Weighted Anderson clusters for a spin-(½, 1, ½, ½, 1) Heisenberg strip with five sites, one hexagon and three heptagons per cell

Each cell n ∈ ℤ has spins aₙ, bₙ, cₙ, dₙ and fₙ of lengths ½, 1, ½, ½ and 1 (ħ = 1), and

H = Σₙ [aₙ·bₙ + aₙ·dₙ + dₙ·bₙ₊₁ + bₙ·fₙ + cₙ·aₙ₊₁ + cₙ·fₙ + fₙ·cₙ₊₁].

Bound the ground-state energy per cell, e, by sharing each coupling among its copies in a finite cluster, equally and then optimally.

Gaps come from the printed, rounded bounds.

If the translates of K add up to H, then e is at least K's lowest level. All bounds are verified and rounded outwards. On the consecutive sites f₁, a₂, b₂, c₂, d₂, f₂, a₃, b₃ (written f₁…b₃), equal shares give

K = (1/2) (a₂·b₂ + a₃·b₃) + a₂·d₂ + d₂·b₃ + b₂·f₂ + c₂·a₃ + c₂·f₂ + f₁·c₂.

The lowest sectors of K begin at −5.090 for total spin 0 (30 multiplets), −5.187 for 1 (72), −4.758 for 2 (76) and −3.745 for 3 (52). So e ≥ −5.187.

The lowest multiplet has ⟨a₂·b₂⟩ = −0.53 and ⟨a₃·b₃⟩ = −0.90. To first order, moving part of a positive coupling to a copy with a higher mean raises the level. Optimizing and rounding gives

K = 0.75 a₂·b₂ + 0.25 a₃·b₃ + a₂·d₂ + d₂·b₃ + b₂·f₂ + c₂·a₃ + c₂·f₂ + f₁·c₂.

The lowest sectors of K begin at −4.917 for total spin 0, −5.1304 for 1, −4.991 for 2 and −3.859 for 3. So e ≥ −5.131. This cluster's −5.128 in the table below uses the shares before rounding.

Matrix-product states of bond dimension χ give e ≤ −3.757 (χ = 2), −4.137 (χ = 4), −4.347 (χ = 8), −4.390 (χ = 16), −4.407 (χ = 32) and −4.411 (χ = 48). For 8 of the 17 clusters tried, picked by their results, the table has the lower bound with equal shares, that level's total spin, and the bound with optimized shares. A gap is the distance to −4.411 as a fraction of |e| ≈ 4.411.

cluster | spins | states | equal shares | total spin | gap | optimized | gap | time
f₁…b₃ | 8 | 1296 | −5.187 | 1 | 18% | −5.128 | 16% | 0.06 s
a₁…d₂ | 9 | 1728 | −5.233 | 1 | 19% | −5.152 | 17% | 0.08 s
c₁…a₃ | 9 | 1728 | −5.243 | 1 | 19% | −5.100 | 16% | 0.09 s
b₁…f₂ | 9 | 2592 | −5.178 | ½ | 17% | −5.163 | 17% | 0.09 s
d₁…b₃ | 9 | 2592 | −5.022 | 3/2 | 14% | −4.909 | 11% | 0.1 s
f₁…c₃ | 9 | 2592 | −5.098 | ½ | 16% | −5.089 | 15% | 0.09 s
d₁…c₃ | 10 | 5184 | −4.954 | 1 | 12% | −4.873 | 10% | 0.1 s
a₁…a₃ | 11 | 10368 | −4.996 | ½ | 13% | −4.770 | 8.1% | 0.3 s

So −4.770 ≤ e ≤ −4.411. The lower bound comes from the row a₁…a₃, by a separate certificate that is not printed. The cluster b₁…f₂, which cuts a₁·b₁, a₁·d₁, d₀·b₁, f₀·c₁ on the left and d₂·b₃, c₂·a₃, f₂·c₃ on the right, leaves an optimized gap of 0.752, which is 1.5 times the 0.498 of d₁…b₃, which cuts a₁·d₁, b₁·f₁, c₁·a₂, c₁·f₁ on the left and a₃·d₃, b₃·f₃, f₂·c₃ on the right. On d₁…b₃ optimizing gains 0.113. With the rest kept equal, reweighting aₙ·bₙ alone recovers 98% of the unrounded gain; dₙ·bₙ₊₁ alone, 1% (separate gains need not add up).

On a₁…a₃, the rounded shares below, listed from left to right, prove e ≥ −4.771. This cluster's −4.770 in the table above uses the shares before rounding. At the optimum, some state of the lowest level gives all copies of a term one mean. The means are uncertified.

term | copies' means at equal shares | new shares | common mean at the optimum | trial state
aₙ·bₙ | −0.97, −0.47 | 0.42, 0.58 | −0.695 | −0.692
aₙ·dₙ | −0.02, −0.55 | 0.94, 0.06 | −0.308 | −0.223
dₙ·bₙ₊₁ | −0.94 | 1 | −0.774 | −0.711
bₙ·fₙ | −1.34, −1.37 | 0.4, 0.6 | −1.371 | −1.355
cₙ·aₙ₊₁ | −0.29, −0.31 | 0.23, 0.77 | −0.344 | −0.212
cₙ·fₙ | −0.73, −0.54 | 0.16, 0.84 | −0.585 | −0.590
fₙ·cₙ₊₁ | −0.75 | 1 | −0.692 | −0.629

With coupling J on fₙ·cₙ₊₁, the cluster f₁…b₃ has these rounded best shares. The upper bounds use χ ≤ 16.

J | equal-share bound | shares of aₙ·bₙ | e ≥ | e ≤
0.25 | −4.670 | 0.7, 0.3 | −4.661 | −4.153
0.5 | −4.811 | 0.75, 0.25 | −4.785 | −4.188
1.5 | −5.619 | 0.88, 0.12 | −5.537 | −4.769
2 | −6.076 | 0.9, 0.1 | −5.984 | −5.216